# A lower bound from sets of anticommuting Pauli strings: two O–O σ bonds of trioxidane

Trioxidane (H₂O₃, SMILES OOO, with its heavy atoms numbered from the left). Bond lengths in Å: O1–O2, O2–O3 1.39. We keep 4 electrons in 4 atom-centred combinations of RHF/6-31G orbitals, and freeze the other 22. They are 1 = sp(O1→O2), 2 = sp(O2→O1), 3 = sp(O2→O3), 4 = sp(O3→O2). Only the Coulomb integrals (pp|qq) and the larger exchange integrals (pq|pq) are kept, and the mean field of the others is included in h.

H = Σ h_pq E_pq + ½ Σ (pq|rs) (E_pq E_rs − δ_qr E_ps), where E_pq = a†_p↑ a_q↑ + a†_p↓ a_q↓. It is defined by these rounded integrals, in units of 5 millihartree, with h_pq = h_qp and (pq|rs) = (qp|rs) = (rs|pq). Any others are zero.
h11 = −387, h22 = −504, h33 = −504, h44 = −387, h12 = −79, h13 = −7, h14 = −8, h23 = −25, h24 = −7, h34 = −79
(11|11) = 186, (11|22) = 99, (11|33) = 80, (11|44) = 54, (22|22) = 195, (22|33) = 165, (22|44) = 80, (33|33) = 195, (33|44) = 99, (44|44) = 186
(23|23) = 15

Proved bounds are rounded outwards, and the gaps between them come from the printed numbers. Means, estimates and other approximate numbers below are rounded one at a time, so a list of them can miss its exact total in the last digit, and one that shows as zero may just be small. The bounds and gains that are used to compare choices come from unrounded coefficients, so a proof with rounded ones can differ from them. Choices that are combined are tuned again together, so their gains do not simply add.

The aim is to bound the lowest energy E with two up and two down electrons from below, mainly by using which terms of H anticommute.

## Pauli strings

Give each spin orbital a qubit, and write a string as its 4 up qubits, a dot and its 4 down qubits. The Jordan–Wigner mapping turns an occupation into (1 − Z)/2, and a hop a†_p a_q + a†_q a_p into (XZ…ZX + YZ…ZY)/2, running from p to q. With fixed numbers of up and down electrons, exchanging X and Y in a half that has an even number of each, as all of ours do, leaves a string's mean unchanged, and so does exchanging the two halves, in a ground state that is even or odd under reversing all spins. So we may add up the coefficients of such equivalent strings, and later use whichever of them is convenient. Then E is the mean, in that ground state, of
−1022 + 61 ZIII·IIII + 70 IZII·IIII + 70 IIZI·IIII + 61 IIIZ·IIII + 49.5 ZZII·IIII + 40 ZIZI·IIII + 27 ZIIZ·IIII + 46.5 ZIII·ZIII + 49.5 ZIII·IZII + 40 ZIII·IIZI + 27 ZIII·IIIZ + 75 IZZI·IIII + 40 IZIZ·IIII + 48.75 IZII·IZII + 82.5 IZII·IIZI + 40 IZII·IIIZ + 49.5 IIZZ·IIII + 48.75 IIZI·IIZI + 49.5 IIZI·IIIZ + 46.5 IIIZ·IIIZ − 158 XXII·IIII − 14 XZXI·IIII − 16 XZZX·IIII − 50 IXXI·IIII − 14 IXZX·IIII − 158 IIXX·IIII + 15 IXXI·IXXI

Each string P has P² = 1, so 1 ± P = (1 ± P)²/2 is a square. Bounding every string by itself gives E ≥ −1022 − 1447 = −2469.

## A trial state

H is small enough to diagonalize numerically, so we use the ground state and its energy to choose a short trial state, allowing up to nine configurations and 36 determinants in all. For an upper bound, mix these configurations, where |02↑↓⟩ means a†_2↑ a†_2↓ a†_3↑ a†_4↓ acting on the vacuum, and so on:
φ1 = |↑↓↑↓⟩ − |↑↓↓↑⟩ − |↓↑↑↓⟩ + |↓↑↓↑⟩
φ2 = |↑↓20⟩ − |↓↑20⟩ + |02↑↓⟩ − |02↓↑⟩
φ3 = |20↑↓⟩ − |20↓↑⟩ + |↑↓02⟩ − |↓↑02⟩
φ4 = |2020⟩ + |0202⟩
φ5 = |0220⟩
φ6 = |2002⟩
φ7 = |↑20↓⟩ − |↓20↑⟩ + |↑02↓⟩ − |↓02↑⟩
φ8 = |↑2↓0⟩ − |↓2↑0⟩ + |0↑2↓⟩ − |0↓2↑⟩
φ9 = |2↑0↓⟩ − |2↓0↑⟩ + |↑0↓2⟩ − |↓0↑2⟩
The determinant |↑↓↑↓⟩ has the energy −387 − 504 − 504 − 387 + 99 + 80 + 54 + 165 + 80 + 99 = −1205. By the Slater–Condon rules, the lower triangle of ⟨φi|H + 1205|φj⟩ is
φ1: −30
φ2: −632, 300
φ3: −632, 0, 372
φ4: 0, −316, −316, 248
φ5: 0, −316, 0, 0, 209
φ6: 0, 0, −316, 0, 0, 245
φ7: 100, −28, 28, −32, 0, 0, 180
φ8: 28, 68, 0, 0, −28, 0, −316, 376
φ9: 28, 0, −68, 0, 0, −28, 316, 0, 448
Take ψ = 50 φ1 + 39 φ2 + 36 φ3 + 32 φ4 + 27 φ5 + 23 φ6 − 5 φ7 − 4 φ8 + 2 φ9. Then ⟨ψ|H + 1205|ψ⟩ = −6124970 and ⟨ψ|ψ⟩ = 24754, so E ≤ −1205 − 6124970/24754 ≤ −1452.43.

## Using the numbers of electrons

A term c P wastes |c| + c ⟨P⟩, which we work out, like the later slacks and sums of squares, from unrounded means. In ψ, the strings with only Z waste about 896.0, because they can't all take their best signs at once, and the others waste 120.6. But the numbers of electrons are fixed, so
M↑ = ZIII·IIII + IZII·IIII + IIZI·IIII + IIIZ·IIII
is zero. So we can add ½ (M B + B M) for any B, which is the product M B without the pairs of strings that anticommute. Each string in B adds its coefficient to all its products with a single Z, so it can reduce several of them at once. We can also subtract a product (1 ± P)(1 ± P′) of commuting strings, which is a square, and wastes little if one factor nearly vanishes in ψ. We let B have a constant, each single Z and each hop with a nonzero (pq|rr), and allow every product in which P and P′ are single Z, or are ZZ that share a Z. We expect good multiples to cancel the strings whose signs are wrong for ψ, and to leave large ones with the right sign, as the next step will need those. To find the multiples, we don't use ψ, but look ahead, and tune them for a high bound together with sets of anticommuting strings of any size, with a small penalty on the products. We keep those multiples throughout, though others may suit single strings or pairs better. With multiples that were tuned numerically, together with anticommuting sets, adding
M↑ (−61 − 13.75 ZIII·IIII − 35.75 IZII·IIII − 37.5 IIZI·IIII − 12 IIIZ·IIII − 13.25 IIII·ZIII − 40 IIII·IZII − 41 IIII·IIZI − 12.25 IIII·IIIZ)
and subtracting
5.25(1 − ZIZI·IIII)(1 + ZIII·ZIII) + 0.75(1 + ZIIZ·IIII)(1 + ZIII·ZIII) + 0.75(1 + ZIIZ·IIII)(1 + ZIII·IIIZ) + (1 + IZZI·IIII)(1 + IZII·IZII) + 0.75(1 + IZZI·IIII)(1 + IZII·IIZI) + 5(1 − IZIZ·IIII)(1 − IZII·IIIZ)
leaves the constant −1134.5 and these strings.

| string | coefficient | mean in ψ |
| --- | --- | --- |
| IZII·IIII | 9 | −0.03 |
| IIZI·IIII | 9 | −0.03 |
| ZIZI·IIII | −6 | 0.03 |
| ZIIZ·IIII | −0.25 | −0.04 |
| ZIII·ZIII | 27.25 | −0.27 |
| ZIII·IZII | −3.75 | 0.27 |
| ZIII·IIZI | −9 | 0.03 |
| IZIZ·IIII | −2.75 | 0.03 |
| IZII·IZII | 7.75 | −0.27 |
| IZII·IIZI | −0.25 | −0.04 |
| IZII·IIIZ | −7.25 | 0.03 |
| IIZI·IIZI | 7 | −0.27 |
| IIZI·IIIZ | −3.75 | 0.27 |
| IIIZ·IIIZ | 28.5 | −0.27 |
| XXII·IIII | −158 | 0.95 |
| XZXI·IIII | −14 | 0.00 |
| XZZX·IIII | −16 | −0.06 |
| IXXI·IIII | −50 | 0.08 |
| IXZX·IIII | −14 | 0.00 |
| IIXX·IIII | −158 | 0.95 |
| IXXI·IXXI | 15 | 0.00 |

The products waste about 9.0. Now the strings with only Z waste about 99.0 and the others 120.6, and bounding each by itself gives E ≥ −1134.5 − 546.5 = −1681.

## Pairs of anticommuting strings

Two strings anticommute when the number of places at which they have different letters, neither of them I, is odd. If all the strings in A = Σ c P anticommute with each other, their cross terms cancel and A² = Σ c². So for any r ≥ √(Σ c²), r + A ≥ (r + A)²/2r ≥ 0, and the whole set costs r in place of Σ |c|. We take r to be that root, rounded up. A small term x that joins a large term z then adds only about x²/2z. So we expect a string whose mean is small to do best with a partner that is large and already has the right sign. A large string can be divided among several sets, and it is best divided in proportion to the sizes of its partners.

Searching numerically through the 79 inequivalent pairs for the best bound, and then dropping any that add little, gives these.

| set | r | slack in ψ |
| --- | --- | --- |
| 9 IZII·IIII − 11.2 XXII·IIII | 14.37 | 3.44 |
| 27.25 ZIII·ZIII − 34 XXII·IIII | 43.58 | 3.66 |
| −3.75 ZIII·IZII − 4.7 XXII·IIII | 6.02 | 0.52 |
| 7.75 IZII·IZII − 9.7 XXII·IIII | 12.42 | 1.10 |
| −62.2 XXII·IIII − 50 IYYI·IIII | 79.81 | 16.59 |
| −17.5 XXII·IIII − 14 IYZY·IIII | 22.42 | 5.69 |
| −6 ZIZI·IIII − 9.4 IIXX·IIII | 11.16 | 2.02 |
| 28.5 IIIZ·IIIZ − 44.9 IIXX·IIII | 53.19 | 2.52 |
| −16 XZZX·IIII − 25.2 IIXX·IIII | 29.86 | 6.82 |
| 9 IIZI·IIII − 14.1 IIYY·IIII | 16.73 | 3.03 |
| 7 IIZI·IIZI − 11 IIYY·IIII | 13.04 | 0.68 |
| −3.75 IIZI·IIIZ − 5.9 IIYY·IIII | 7 | 0.36 |
| −14 XZXI·IIII − 22 IIYY·IIII | 26.08 | 5.06 |
| −7.25 IZII·IIIZ − 11.4 IIII·IIXX | 13.52 | 2.41 |
| −9 ZIII·IIZI − 14.1 IIII·IIYY | 16.73 | 2.99 |
| −18.7 XXII·IIII + 15 IYYI·IXXI | 23.98 | 6.20 |

That leaves, outside any set,
−0.25 ZIIZ·IIII − 2.75 IZIZ·IIII − 0.25 IZII·IIZI
whose sizes add up to 3.25, with a slack of about 3.19 in ψ.
Hence E ≥ −1134.5 − 14.37 − 43.58 − 6.02 − 12.42 − 79.81 − 22.42 − 11.16 − 53.19 − 29.86 − 16.73 − 13.04 − 7 − 26.08 − 13.52 − 16.73 − 23.98 − 3.25 = −1527.66.

## Larger sets

The same square shows that the means of anticommuting strings obey the uncertainty relation Σ ⟨P⟩² ≤ 1. The bound above, with its best shares, would be reached if each string had the mean −c/r of its set, or ±1 outside any set. A larger set can help only if those means break the relation. Repeat the numerical search, with sets of any size. Its result includes eleven larger sets. The table has the three with the largest r, and for comparison three random sets, cut to their three largest strings. The last column is what each would add alone to the pairs' bound (computed, not proved).

| source | strings | means that reach the bound | their sum of squares | the same sum in ψ | gain |
| --- | --- | --- | --- | --- | --- |
| the search | IIIZ·IIIZ, XZZX·IIII, IXZX·IIII, IIXX·IIII | −0.54, 0.54, 0.63, 0.84 | 1.68 | 0.99 | 13.1 |
| the search | ZIII·ZIII, XXII·IIII, XZXI·IIII, XZZX·IIII | −0.63, 0.78, 0.54, 0.54 | 1.58 | 0.99 | 9.6 |
| the search | IIZI·IIII, XZXI·IIII, IXXI·IIII, IIYY·IIII | −0.54, 0.54, 0.63, 0.84 | 1.68 | 0.92 | 11.0 |
| random | ZIIZ·IIII, XZXI·IIII, IIYY·IIII | 1.00, 0.54, 0.84 | 2.00 | 0.91 | 0.2 |
| random | XXII·IIII, IYYI·IIII, IYZY·IIII | 0.78, 0.63, 0.63 | 1.39 | 0.92 | 7.3 |
| random | XZXI·IIII, IXXI·IIII, IIYY·IIII | 0.54, 0.63, 0.84 | 1.39 | 0.92 | 6.4 |

In full, that search gives these sets.

| set | r | slack in ψ |
| --- | --- | --- |
| 27.25 ZIII·ZIII − 59.2 XXII·IIII − 5.5 XZXI·IIII − 7.7 XZZX·IIII | 65.86 | 2.36 |
| 9 IZII·IIII − 27.4 XXII·IIII − 9.5 IYYI·IIII − 2.6 IYZY·IIII | 30.48 | 3.35 |
| 7.75 IZII·IZII − 23.6 XXII·IIII − 8.2 IYYI·IIII − 2.3 IYZY·IIII | 26.26 | 1.04 |
| 28.5 IIIZ·IIIZ − 8.3 XZZX·IIII − 6.1 IXZX·IIII − 64.6 IIXX·IIII | 71.36 | 2.40 |
| 9 IIZI·IIII − 2.7 XZXI·IIII − 10.2 IXXI·IIII − 29.6 IIYY·IIII | 32.69 | 3.41 |
| 7 IIZI·IIZI − 2.1 XZXI·IIII − 7.9 IXXI·IIII − 23 IIYY·IIII | 25.4 | 0.97 |
| −3.75 ZIII·IZII − 11.4 IIII·XXII − 4 IIII·IYYI − 1.1 IIII·IYZY | 12.7 | 0.50 |
| −9 ZIII·IIZI − 2.7 IIII·XZXI − 10.2 IIII·IXXI − 29.6 IIII·IIYY | 32.69 | 3.36 |
| −3.75 IIZI·IIIZ − XZXI·IIII − 11.2 IIYY·IIII + 3.5 IXXI·IXXI | 12.36 | 0.67 |
| −6 ZIZI·IIII − 16.2 XXII·IIII + 5.1 IYYI·IXXI | 18.02 | 2.41 |
| −7.25 IZII·IIIZ − 20.2 XXII·IIII − 1.9 IYZY·IIII + 6.4 IYYI·IXXI | 22.48 | 2.99 |

That leaves, outside any set,
−0.25 ZIIZ·IIII − 2.75 IZIZ·IIII − 0.25 IZII·IIZI
whose sizes add up to 3.25, with a slack of about 3.19 in ψ.
Hence E ≥ −1134.5 − 65.86 − 30.48 − 26.26 − 71.36 − 32.69 − 25.4 − 12.7 − 32.69 − 12.36 − 18.02 − 22.48 − 3.25 = −1488.05.

## Result

So −1488.05 ≤ E ≤ −1452.43 is proved for this Hamiltonian. The window is 35.62 wide (about 178 millihartree). Diagonalizing in floating point gives E ≈ −1452.96, which isn't part of the proof.

# The same method for two O–O σ bonds of trioxidane with its O1–O2 and O2–O3 bonds stretched to 1.55 Å

Trioxidane (H₂O₃, SMILES OOO, with its heavy atoms numbered from the left), with its O1–O2 and O2–O3 bonds stretched from 1.39 to 1.55 Å. We keep 4 electrons in 4 atom-centred combinations of RHF/6-31G orbitals, and freeze the other 22. They are 1 = p(O1→O2), 2 = sp(O2→O1), 3 = sp(O2→O3), 4 = p(O3→O2). Only the Coulomb integrals (pp|qq) and the larger exchange integrals (pq|pq) are kept, and the mean field of the others is included in h. Off-diagonal elements of h that are smaller than 20 millihartree are dropped.

H = Σ h_pq E_pq + ½ Σ (pq|rs) (E_pq E_rs − δ_qr E_ps), where E_pq = a†_p↑ a_q↑ + a†_p↓ a_q↓. It is defined by these rounded integrals, in units of 5 millihartree, with h_pq = h_qp and (pq|rs) = (qp|rs) = (rs|pq). Any others are zero.
h11 = −349, h22 = −465, h33 = −465, h44 = −349, h12 = −54, h14 = −5, h23 = −17, h34 = −54
(11|11) = 175, (11|22) = 86, (11|33) = 72, (11|44) = 47, (22|22) = 181, (22|33) = 157, (22|44) = 72, (33|33) = 181, (33|44) = 86, (44|44) = 175
(23|23) = 12

The aim is to bound the lowest energy E with two up and two down electrons from below, mainly by using which terms of H anticommute.

## Pauli strings

Give each spin orbital a qubit, and write a string as its 4 up qubits, a dot and its 4 down qubits. With fixed numbers of up and down electrons, exchanging X and Y in a half that has an even number of each, as all of ours do, leaves a string's mean unchanged, and so does exchanging the two halves, in a ground state that is even or odd under reversing all spins. So we may add up the coefficients of such equivalent strings, and later use whichever of them is convenient. Then E is the mean, in that ground state, of
−936 + 56.5 ZIII·IIII + 65.5 IZII·IIII + 65.5 IIZI·IIII + 56.5 IIIZ·IIII + 43 ZZII·IIII + 36 ZIZI·IIII + 23.5 ZIIZ·IIII + 43.75 ZIII·ZIII + 43 ZIII·IZII + 36 ZIII·IIZI + 23.5 ZIII·IIIZ + 72.5 IZZI·IIII + 36 IZIZ·IIII + 45.25 IZII·IZII + 78.5 IZII·IIZI + 36 IZII·IIIZ + 43 IIZZ·IIII + 45.25 IIZI·IIZI + 43 IIZI·IIIZ + 43.75 IIIZ·IIIZ − 108 XXII·IIII − 10 XZZX·IIII − 34 IXXI·IIII − 108 IIXX·IIII + 12 IXXI·IXXI

Bounding every string by itself gives E ≥ −936 − 1208 = −2144.

## A trial state

H is small enough to diagonalize numerically, so we use the ground state and its energy to choose a short trial state, allowing up to nine configurations and 36 determinants in all. For an upper bound, mix these configurations, where |↑↓20⟩ means a†_1↑ a†_2↓ a†_3↑ a†_3↓ acting on the vacuum, and so on:
φ1 = |↑↓↑↓⟩ − |↑↓↓↑⟩ − |↓↑↑↓⟩ + |↓↑↓↑⟩
φ2 = |↑↓20⟩ − |↓↑20⟩ + |02↑↓⟩ − |02↓↑⟩
φ3 = |20↑↓⟩ − |20↓↑⟩ + |↑↓02⟩ − |↓↑02⟩
φ4 = |2020⟩ + |0202⟩
φ5 = |0220⟩
φ6 = |2002⟩
φ7 = |↑20↓⟩ − |↓20↑⟩ + |↑02↓⟩ − |↓02↑⟩
φ8 = |↑2↓0⟩ − |↓2↑0⟩ + |0↑2↓⟩ − |0↓2↑⟩
φ9 = |2↑0↓⟩ − |2↓0↑⟩ + |↑0↓2⟩ − |↓0↑2⟩
The determinant |↑↓↑↓⟩ has the energy −349 − 465 − 465 − 349 + 86 + 72 + 47 + 157 + 72 + 86 = −1108. By the Slater–Condon rules, the lower triangle of ⟨φi|H + 1108|φj⟩ is
φ1: −24
φ2: −432, 308
φ3: −432, 0, 380
φ4: 0, −216, −216, 248
φ5: 0, −216, 0, 0, 214
φ6: 0, 0, −216, 0, 0, 250
φ7: 68, 0, 0, −20, 0, 0, 144
φ8: 0, 48, 0, 0, 0, 0, −216, 364
φ9: 0, 0, −48, 0, 0, 0, 216, 0, 436
Take ψ = 50 φ1 + 35 φ2 + 31 φ3 + 26 φ4 + 21 φ5 + 17 φ6 − 5 φ7 − 3 φ8 + 3 φ9. Then ⟨ψ|H + 1108|ψ⟩ = −3170912 and ⟨ψ|ψ⟩ = 20998, so E ≤ −1108 − 3170912/20998 ≤ −1259.01.

## Using the numbers of electrons

A term c P wastes |c| + c ⟨P⟩, which we work out, like the later slacks and sums of squares, from unrounded means. In ψ, the strings with only Z waste about 812.9, because they can't all take their best signs at once, and the others waste 72.1. But the numbers of electrons are fixed, so
M↑ = ZIII·IIII + IZII·IIII + IIZI·IIII + IIIZ·IIII
is zero. So we can add ½ (M B + B M) for any B, which is the product M B without the pairs of strings that anticommute. With multiples that were tuned numerically, together with anticommuting sets, adding
M↑ (−58 − 10 ZIII·IIII − 33 IZII·IIII − 33 IIZI·IIII − 10 IIIZ·IIII − 9.75 IIII·ZIII − 36.25 IIII·IZII − 35.75 IIII·IIZI − 10.25 IIII·IIIZ)
and subtracting
0.75(1 − ZIII·IIII)(1 − IIII·ZIII) + 0.75(1 − IIIZ·IIII)(1 − IIII·IIIZ) + 7.25(1 − ZIZI·IIII)(1 + ZIII·ZIII) + 1.75(1 + ZIIZ·IIII)(1 + ZIII·ZIII) + 1.75(1 + ZIIZ·IIII)(1 + ZIII·IIIZ) + 3.5(1 + IZZI·IIII)(1 + IZII·IZII) + 3(1 + IZZI·IIII)(1 + IZII·IIZI) + 6.75(1 − IZIZ·IIII)(1 − IZII·IIIZ)
leaves the constant −1047.5 and these strings.

| string | coefficient | mean in ψ |
| --- | --- | --- |
| IZII·IIII | 7.5 | −0.03 |
| IIZI·IIII | 7.5 | −0.03 |
| ZIZI·IIII | 0.25 | 0.03 |
| ZIII·ZIII | 24.25 | −0.38 |
| ZIII·IZII | −3 | 0.38 |
| ZIII·IIZI | −2.25 | 0.03 |
| IZIZ·IIII | −0.25 | 0.03 |
| IZII·IZII | 5.5 | −0.37 |
| IZII·IIIZ | −3.75 | 0.03 |
| IIZI·IIZI | 6.5 | −0.37 |
| IIZI·IIIZ | −3 | 0.38 |
| IIIZ·IIIZ | 24.25 | −0.38 |
| XXII·IIII | −108 | 0.92 |
| XZZX·IIII | −10 | −0.06 |
| IXXI·IIII | −34 | 0.09 |
| IIXX·IIII | −108 | 0.92 |
| IXXI·IXXI | 12 | 0.00 |

The products waste about 14.3. Now the strings with only Z waste about 62.1 and the others 72.1, and bounding each by itself gives E ≥ −1047.5 − 360 = −1407.5.

## Pairs of anticommuting strings

Searching numerically through the 48 inequivalent pairs for the best bound, and then dropping any that add little, gives these.

| set | r | slack in ψ |
| --- | --- | --- |
| 7.5 IZII·IIII − 10.9 XXII·IIII | 13.24 | 3.02 |
| 24.25 ZIII·ZIII − 35.3 XXII·IIII | 42.83 | 1.27 |
| −3 ZIII·IZII − 4.4 XXII·IIII | 5.33 | 0.17 |
| 5.5 IZII·IZII − 8 XXII·IIII | 9.71 | 0.34 |
| −49.4 XXII·IIII − 34 IYYI·IIII | 59.97 | 11.86 |
| 24.25 IIIZ·IIIZ − 39.2 IIXX·IIII | 46.1 | 0.97 |
| −10 XZZX·IIII − 16.1 IIXX·IIII | 18.96 | 4.85 |
| 7.5 IIZI·IIII − 12.1 IIYY·IIII | 14.24 | 2.92 |
| 6.5 IIZI·IIZI − 10.5 IIYY·IIII | 12.35 | 0.32 |
| −3 IIZI·IIIZ − 4.8 IIYY·IIII | 5.67 | 0.15 |
| −3.75 IZII·IIIZ − 6 IIII·IIXX | 7.08 | 1.48 |
| −19.3 IIXX·IIII + 12 IYYI·IXXI | 22.73 | 5.13 |

That leaves, outside any set,
0.25 ZIZI·IIII − 2.25 ZIII·IIZI − 0.25 IZIZ·IIII
whose sizes add up to 2.75, with a slack of about 2.68 in ψ.
Hence E ≥ −1047.5 − 13.24 − 42.83 − 5.33 − 9.71 − 59.97 − 46.1 − 18.96 − 14.24 − 12.35 − 5.67 − 7.08 − 22.73 − 2.75 = −1308.46.

## Larger sets

Repeat the numerical search, with sets of any size. Its result includes ten larger sets. The table has the three with the largest r, and for comparison four random sets, cut to their three largest strings. The last column is what each would add alone to the pairs' bound (computed, not proved).

| source | strings | means that reach the bound | their sum of squares | the same sum in ψ | gain |
| --- | --- | --- | --- | --- | --- |
| the search | ZIII·ZIII, XXII·IIII, XZZX·IIII | −0.57, 0.82, 0.53 | 1.28 | 0.99 | 3.8 |
| the search | IIIZ·IIIZ, XZZX·IIII, IIXX·IIII | −0.53, 0.53, 0.85 | 1.28 | 0.99 | 4.0 |
| the search | IIZI·IIII, IXXI·IIII, IIYY·IIII | −0.53, 0.57, 0.85 | 1.32 | 0.85 | 2.8 |
| random | ZIZI·IIII, XXII·IIII, IYYI·IIII | −1.00, 0.82, 0.57 | 2.00 | 0.85 | 0.2 |
| random | ZIZI·IIII, XZZX·IIII, IIXX·IIII | −1.00, 0.53, 0.85 | 2.00 | 0.84 | 0.2 |
| random | IIZI·IIIZ, IXXI·IIII, IIYY·IIII | 0.53, 0.57, 0.85 | 1.32 | 0.99 | 1.4 |
| random | IIZI·IIIZ, IIII·XZZX, IIII·IIXX | 0.53, 0.53, 0.85 | 1.28 | 0.98 | 1.3 |

In full, that search gives these sets.

| set | r | slack in ψ |
| --- | --- | --- |
| 24.25 ZIII·ZIII − 49 XXII·IIII − 5.1 XZZX·IIII | 54.91 | 1.13 |
| 5.5 IZII·IZII − 20.3 XXII·IIII − 8.7 IYYI·IIII | 22.77 | 1.40 |
| 24.25 IIIZ·IIIZ − 4.9 XZZX·IIII − 47.6 IIXX·IIII | 53.65 | 1.14 |
| 7.5 IIZI·IIII − 11 IXXI·IIII − 25.7 IIYY·IIII | 28.95 | 4.25 |
| 6.5 IIZI·IIZI − 9.6 IXXI·IIII − 22.3 IIYY·IIII | 25.14 | 1.49 |
| −3 ZIII·IZII − 11.1 IIII·XXII − 4.7 IIII·IYYI | 12.43 | 0.74 |
| −2.25 ZIII·IIZI − 5.3 IIII·IIXX + 1.6 IXXI·IYYI | 5.98 | 1.07 |
| 7.5 IZII·IIII − 18.4 XXII·IIII + 5.5 IYYI·IXXI | 20.62 | 3.56 |
| −3.75 IZII·IIIZ − 9.2 XXII·IIII + 2.8 IYYI·IXXI | 10.33 | 1.81 |
| −3 IIZI·IIIZ − 7.1 IIXX·IIII + 2.1 IYYI·IXXI | 7.99 | 0.37 |

That leaves, outside any set,
0.25 ZIZI·IIII − 0.25 IZIZ·IIII
whose sizes add up to 0.5, with a slack of about 0.50 in ψ.
Hence E ≥ −1047.5 − 54.91 − 22.77 − 53.65 − 28.95 − 25.14 − 12.43 − 5.98 − 20.62 − 10.33 − 7.99 − 0.5 = −1290.77.

## Result

So −1290.77 ≤ E ≤ −1259.01 is proved for this Hamiltonian. The window is 31.76 wide (about 159 millihartree). Diagonalizing in floating point gives E ≈ −1259.41, which isn't part of the proof.

# The same method for two O–O σ bonds of trioxidane with its O1–O2 and O2–O3 bonds stretched to 1.80 Å

Trioxidane (H₂O₃, SMILES OOO, with its heavy atoms numbered from the left), with its O1–O2 and O2–O3 bonds stretched from 1.39 to 1.80 Å. We keep 4 electrons in 4 atom-centred combinations of RHF/6-31G orbitals, and freeze the other 22. They are 1 = p(O1→O2), 2 = p(O2→O1), 3 = p(O2→O3), 4 = p(O3→O2). Only the Coulomb integrals (pp|qq) and the larger exchange integrals (pq|pq) are kept, and the mean field of the others is included in h. Off-diagonal elements of h that are smaller than 20 millihartree are dropped.

H = Σ h_pq E_pq + ½ Σ (pq|rs) (E_pq E_rs − δ_qr E_ps), where E_pq = a†_p↑ a_q↑ + a†_p↓ a_q↓. It is defined by these rounded integrals, in units of 5 millihartree, with h_pq = h_qp and (pq|rs) = (qp|rs) = (rs|pq). Any others are zero.
h11 = −307, h22 = −423, h33 = −423, h44 = −307, h12 = −31, h23 = −8, h34 = −31
(11|11) = 165, (11|22) = 72, (11|33) = 62, (11|44) = 39, (22|22) = 168, (22|33) = 149, (22|44) = 62, (33|33) = 168, (33|44) = 72, (44|44) = 165
(23|23) = 10

The aim is to bound the lowest energy E with two up and two down electrons from below, mainly by using which terms of H anticommute.

## Pauli strings

Give each spin orbital a qubit, and write a string as its 4 up qubits, a dot and its 4 down qubits. With fixed numbers of up and down electrons, exchanging X and Y in a half that has an even number of each, as all of ours do, leaves a string's mean unchanged, and so does exchanging the two halves, in a ground state that is even or odd under reversing all spins. So we may add up the coefficients of such equivalent strings, and later use whichever of them is convenient. Then E is the mean, in that ground state, of
−842.5 + 51.5 ZIII·IIII + 61 IZII·IIII + 61 IIZI·IIII + 51.5 IIIZ·IIII + 36 ZZII·IIII + 31 ZIZI·IIII + 19.5 ZIIZ·IIII + 41.25 ZIII·ZIII + 36 ZIII·IZII + 31 ZIII·IIZI + 19.5 ZIII·IIIZ + 69.5 IZZI·IIII + 31 IZIZ·IIII + 42 IZII·IZII + 74.5 IZII·IIZI + 31 IZII·IIIZ + 36 IIZZ·IIII + 42 IIZI·IIZI + 36 IIZI·IIIZ + 41.25 IIIZ·IIIZ − 62 XXII·IIII − 16 IXXI·IIII − 62 IIXX·IIII + 10 IXXI·IXXI

Bounding every string by itself gives E ≥ −842.5 − 992.5 = −1835.

## A trial state

H is small enough to diagonalize numerically, so we use the ground state and its energy to choose a short trial state, allowing up to nine configurations and 36 determinants in all. For an upper bound, mix these configurations, where |↑↓20⟩ means a†_1↑ a†_2↓ a†_3↑ a†_3↓ acting on the vacuum, and so on:
φ1 = |↑↓↑↓⟩ − |↑↓↓↑⟩ − |↓↑↑↓⟩ + |↓↑↓↑⟩
φ2 = |↑↓20⟩ − |↓↑20⟩ + |02↑↓⟩ − |02↓↑⟩
φ3 = |20↑↓⟩ − |20↓↑⟩ + |↑↓02⟩ − |↓↑02⟩
φ4 = |2020⟩ + |0202⟩
φ5 = |0220⟩
φ6 = |2002⟩
φ7 = |↑20↓⟩ − |↓20↑⟩ + |↑02↓⟩ − |↓02↑⟩
φ8 = |↑2↓0⟩ − |↓2↑0⟩ + |0↑2↓⟩ − |0↓2↑⟩
φ9 = |2↑0↓⟩ − |2↓0↑⟩ + |↑0↓2⟩ − |↓0↑2⟩
The determinant |↑↓↑↓⟩ has the energy −307 − 423 − 423 − 307 + 72 + 62 + 39 + 149 + 62 + 72 = −1004. By the Slater–Condon rules, the lower triangle of ⟨φi|H + 1004|φj⟩ is
φ1: −20
φ2: −248, 320
φ3: −248, 0, 396
φ4: 0, −124, −124, 250
φ5: 0, −124, 0, 0, 224
φ6: 0, 0, −124, 0, 0, 262
φ7: 32, 0, 0, 0, 0, 0, 116
φ8: 0, 32, 0, 0, 0, 0, −124, 360
φ9: 0, 0, −32, 0, 0, 0, 124, 0, 436
Take ψ = 50 φ1 + 27 φ2 + 23 φ3 + 16 φ4 + 11 φ5 + 9 φ6 − 6 φ7 − 2 φ8 + 2 φ9. Then ⟨ψ|H + 1004|ψ⟩ = −1082494 and ⟨ψ|ψ⟩ = 15922, so E ≤ −1004 − 1082494/15922 ≤ −1071.98.

## Using the numbers of electrons

A term c P wastes |c| + c ⟨P⟩, which we work out, like the later slacks and sums of squares, from unrounded means. In ψ, the strings with only Z waste about 713.1, because they can't all take their best signs at once, and the others waste 49.9. But the numbers of electrons are fixed, so
M↑ = ZIII·IIII + IZII·IIII + IIZI·IIII + IIIZ·IIII
is zero. So we can add ½ (M B + B M) for any B, which is the product M B without the pairs of strings that anticommute. With multiples that were tuned numerically, together with anticommuting sets, adding
M↑ (−61 − 9.5 ZIII·IIII − 26.5 IZII·IIII − 30.75 IIZI·IIII − 5.25 IIIZ·IIII − 12 IIII·ZIII − 29 IIII·IZII − 33.25 IIII·IIZI − 2.75 IIII·IIIZ)
and subtracting
4.75(1 − ZIII·IIII)(1 − IIII·ZIII) + 4.75(1 − IIIZ·IIII)(1 − IIII·IIIZ) + 9.25(1 − ZIZI·IIII)(1 + ZIII·ZIII) + 3.75(1 + ZIIZ·IIII)(1 + ZIII·ZIII) + (1 + ZIIZ·IIII)(1 + ZIII·IIIZ) + 3.5(1 + IZZI·IIII)(1 + IZII·IZII) + 8.75(1 + IZZI·IIII)(1 + IZII·IIZI) + 0.75(1 − IZIZ·IIII)(1 − IZII·IIIZ)
leaves the constant −951 and these strings.

| string | coefficient | mean in ψ |
| --- | --- | --- |
| ZIII·ZIII | 11.5 | −0.59 |
| ZIII·IZII | −5 | 0.58 |
| ZIII·IIZI | −5 | 0.02 |
| IZII·IZII | 9.5 | −0.57 |
| IIIZ·IIIZ | 32 | −0.59 |
| XXII·IIII | −62 | 0.79 |
| IXXI·IIII | −16 | 0.10 |
| IIXX·IIII | −62 | 0.79 |
| IXXI·IXXI | 10 | 0.01 |

The products waste about 13.3. Now the strings with only Z waste about 28.8 and the others 49.9, and bounding each by itself gives E ≥ −951 − 213 = −1164.

## Pairs of anticommuting strings

Searching numerically through the 15 inequivalent pairs for the best bound, and then dropping any that add little, gives these.

| set | r | slack in ψ |
| --- | --- | --- |
| 11.5 ZIII·ZIII − 17.3 XXII·IIII | 20.78 | 0.22 |
| −5 ZIII·IZII − 7.6 XXII·IIII | 9.1 | 0.14 |
| −5 ZIII·IIZI − 7.6 XXII·IIII | 9.1 | 2.96 |
| 9.5 IZII·IZII − 14.4 XXII·IIII | 17.26 | 0.36 |
| 32 IIIZ·IIIZ − 41.3 IIXX·IIII | 52.25 | 0.47 |
| −16 IIII·IXXI − 20.7 IIII·IIYY | 26.17 | 8.11 |
| −15.1 XXII·IIII + 10 IYYI·IXXI | 18.12 | 6.21 |

Hence E ≥ −951 − 20.78 − 9.1 − 9.1 − 17.26 − 52.25 − 26.17 − 18.12 = −1103.78.

## Larger sets

Repeat the numerical search, with sets of any size. Its result includes three larger sets. The table has those, and for comparison three random sets, cut to their three largest strings. The last column is what each would add alone to the pairs' bound (computed, not proved).

| source | strings | means that reach the bound | their sum of squares | the same sum in ψ | gain |
| --- | --- | --- | --- | --- | --- |
| the search | IZII·IZII, XXII·IIII, IYYI·IIII | −0.55, 0.83, 0.61 | 1.37 | 0.97 | 3.4 |
| the search | ZIII·IIZI, IIII·IIXX, IXXI·IYYI | 0.55, 0.79, −0.55 | 1.23 | 0.63 | 0.5 |
| the search | ZIII·IZII, IIII·XXII, IIII·IYYI | 0.55, 0.83, 0.61 | 1.37 | 0.98 | 2.1 |
| random | ZIII·IZII, XXII·IIII, IYYI·IXXI | 0.55, 0.83, −0.55 | 1.30 | 0.97 | 2.0 |
| random | ZIII·IIZI, XXII·IIII, IYYI·IXXI | 0.55, 0.83, −0.55 | 1.30 | 0.63 | 2.0 |
| random | ZIII·IIZI, IIII·IXXI, IIII·IIYY | 0.55, 0.61, 0.79 | 1.30 | 0.64 | 2.2 |

In full, that search gives these sets.

| set | r | slack in ψ |
| --- | --- | --- |
| 11.5 ZIII·ZIII − 21.5 XXII·IIII | 24.39 | 0.49 |
| 9.5 IZII·IZII − 26.5 XXII·IIII − 10.5 IYYI·IIII | 30.05 | 2.48 |
| 32 IIIZ·IIIZ − 45.9 IIXX·IIII | 55.96 | 0.52 |
| −5 ZIII·IZII − 14 IIII·XXII − 5.5 IIII·IYYI | 15.86 | 1.26 |
| −5 ZIII·IIZI − 16.1 IIII·IIXX + 10 IXXI·IYYI | 19.61 | 6.81 |

Hence E ≥ −951 − 24.39 − 30.05 − 55.96 − 15.86 − 19.61 = −1096.87.

## Result

So −1096.87 ≤ E ≤ −1071.98 is proved for this Hamiltonian. The window is 24.89 wide (about 124 millihartree). Diagonalizing in floating point gives E ≈ −1072.56, which isn't part of the proof.